The equation of state of the Hubbard model on a chain with triangles, four-rings and three sites per cell

Spin-½ electrons move on an infinite one-dimensional lattice with sites A, B and C in each cell. Each cell's bonds, with the far end's cell offset in brackets, are of three types:
  α: A–B, A–B(1)
  β: B–C, C–B(1)
  γ: C–C(1)
Coordination numbers are 2 for A, and 4 for B and C.

  H = −Σ_bonds t T_ij + Σ_sites U d_i,

with T_ij = Σ_σ (c†_iσ c_jσ + h.c.), n_i = n_i↑ + n_i↓ and d_i = n_i↑ n_i↓. Here t = 1 and U = 8. Let e(n) be the ground-state energy per site at n electrons per site. What do bounds on it prove about the chemical potential, the charge gap at n = 2/3 and phase separation?

Bounds are rounded outwards (lower ones down, upper ones up), the lines' intercepts down and trial values Φ up; a tiny safety margin can shift even round values. Percentages come from the printed numbers.

Lower bounds come from Anderson's argument. In a symmetry-averaged state equivalent terms have equal means, so one cell of H − μ Σ n_i has the same mean as any cluster operator h with the same total coefficient for each type of term. That mean is at least the lowest level of h over all particle numbers. The coefficients are optimized on the sites A0 C0 B1 C1, and then on A0 C0 A1 B1 C1 A2 B2 C2, there with T_ij and S_i·S_j allowed on further pairs (S_i the spin at i), in 6 s a point. Sites are named by position, so B1 is site B of cell 1. Upper bounds are from matrix-product states of bond dimension up to 56. The gap between the two is given relative to the energy that the upper bound gains over uncorrelated sites, filled at random so as to minimize just the on-site terms.

At n = 2/3, with sites numbered from 1 as listed, the coefficients on four sites, at μ = 0.29, round to
  h = −2 T_13 − 2(T_23 + T_34)/2 − T_24 + 8 d_1 + 8 d_3 + 8(d_2 + d_4)/2 − 0.29 n_1 − 0.29 n_3 − 0.29(n_2 + n_4)/2.
With 0, 1, 2, … electrons the lowest levels are about 0.00, −2.93, −4.748, −4.746, −3.62, −0.02, 4.79, 12.40, 22.26. The proved minimum gives e ≥ [−4.7480 + 0.29 × 2]/3 ≥ −1.390.

The table's other lower bounds, including all those on 8 sites, come from separate certificates that are not shown. Unless stated otherwise, what follows uses the better lower bound in each row. Each certificate holds at every density, as a line of slope μ below e(n).
n | lower bound, 4 sites | lower bound, 8 sites | upper bound | uncorrelated sites | gap | the better bound's line
1/6 | −0.601 | −0.576 | −0.541 | 0 | 6.5% | −0.082 − 2.964n
1/3 | −1.069 | −0.938 | −0.877 | 0 | 7.0% | −0.575 − 1.09n
2/3 | −1.390 | −1.041 | −0.954 | 0 | 9.1% | −1.332 + 0.436n
1 | −0.923 | −0.485 | −0.420 | 0 | 15% | −4.384 + 3.899n
4/3 | 1.475 | 1.684 | 1.732 | 2.667 | 5.1% | −8.634 + 7.738n
5/3 | 4.516 | 4.609 | 4.633 | 5.333 | 3.4% | −11.683 + 9.775n
11/6 | 6.250 | 6.264 | 6.278 | 6.667 | 3.6% | −12.138 + 10.037n
Exactly, e(0) = 0 and e(2) = 8.

Since e is convex, its slopes on either side of n lie between those of any chords to a lower and a higher density. The best chords give:
  n = 1/6: μ ≥ (−0.576 − 0)/(1/6) ≥ −3.46 and μ ≤ (−0.877 + 0.576)/(1/6) ≤ −1.80
  n = 1/3: μ ≥ (−0.938 + 0.541)/(1/6) ≥ −2.39 and μ ≤ (−0.954 + 0.938)/(1/3) ≤ −0.04
  n = 2/3: μ ≥ (−1.041 + 0.877)/(1/3) ≥ −0.50 and μ ≤ (−0.420 + 1.041)/(1/3) ≤ 1.87
  n = 1: μ ≥ (−0.485 + 0.954)/(1/3) ≥ 1.40 and μ ≤ (1.732 + 0.485)/(1/3) ≤ 6.66
  n = 4/3: μ ≥ (1.684 + 0.420)/(1/3) ≥ 6.31 and μ ≤ (4.633 − 1.684)/(1/3) ≤ 8.85
  n = 5/3: μ ≥ (4.609 − 1.732)/(1/3) ≥ 8.63 and μ ≤ (6.278 − 4.609)/(1/6) ≤ 10.02
  n = 11/6: μ ≥ (6.264 − 4.633)/(1/6) ≥ 9.78 and μ ≤ (8 − 6.264)/(1/6) ≤ 10.42
The charge gap at n = 2/3, the jump of the slope, is at most 1.87 + 0.50 = 2.37. Chords cannot show that it is positive.

If two densities coexist, e is linear between them. That rules out these pairs, and any that enclose them:
  0 and 1/3: mixed with weights 1/2 and 1/2, they have energy at least −0.469, but e(1/6) ≤ −0.541;
  1/6 and 2/3: mixed with weights 2/3 and 1/3, they have energy at least −0.731, but e(1/3) ≤ −0.877;
  1/3 and 1: mixed with weights 1/2 and 1/2, they have energy at least −0.712, but e(2/3) ≤ −0.954;
  2/3 and 4/3: mixed with weights 1/2 and 1/2, they have energy at least 0.321, but e(1) ≤ −0.420;
  1 and 5/3: mixed with weights 1/2 and 1/2, they have energy at least 2.062, but e(4/3) ≤ 1.732;
  4/3 and 11/6: mixed with weights 1/3 and 2/3, they have energy at least 4.737, but e(5/3) ≤ 4.633;
  5/3 and 2: mixed with weights 1/2 and 1/2, they have energy at least 6.304, but e(11/6) ≤ 6.278.

At a given μ the density minimizes e − μn. A line a + sn and a trial value Φ of e − μn then require a + (s − μ)n ≤ Φ.
  At μ = −0.5 the state with n = 1/3 reaches −0.710, so n ≥ (−0.710 + 0.082)/(−2.964 + 0.5) ≥ 0.25 and n ≤ (−0.710 + 1.332)/(0.436 + 0.5) ≤ 0.67.
  At μ = 2 the state with n = 1 reaches −2.420, so n ≥ (−2.420 + 1.332)/(0.436 − 2) ≥ 0.69 and n ≤ (−2.420 + 4.384)/(3.899 − 2) ≤ 1.04.
  At μ = 5 the state with n = 1 reaches −5.420, so n ≥ (−5.420 + 4.384)/(3.899 − 5) ≥ 0.94 and n ≤ (−5.420 + 8.634)/(7.738 − 5) ≤ 1.18.
  At μ = 7.5 the state with n = 4/3 reaches −8.268, so n ≥ (−8.268 + 4.384)/(3.899 − 7.5) ≥ 1.07 and n ≤ (−8.268 + 11.683)/(9.775 − 7.5) ≤ 1.51.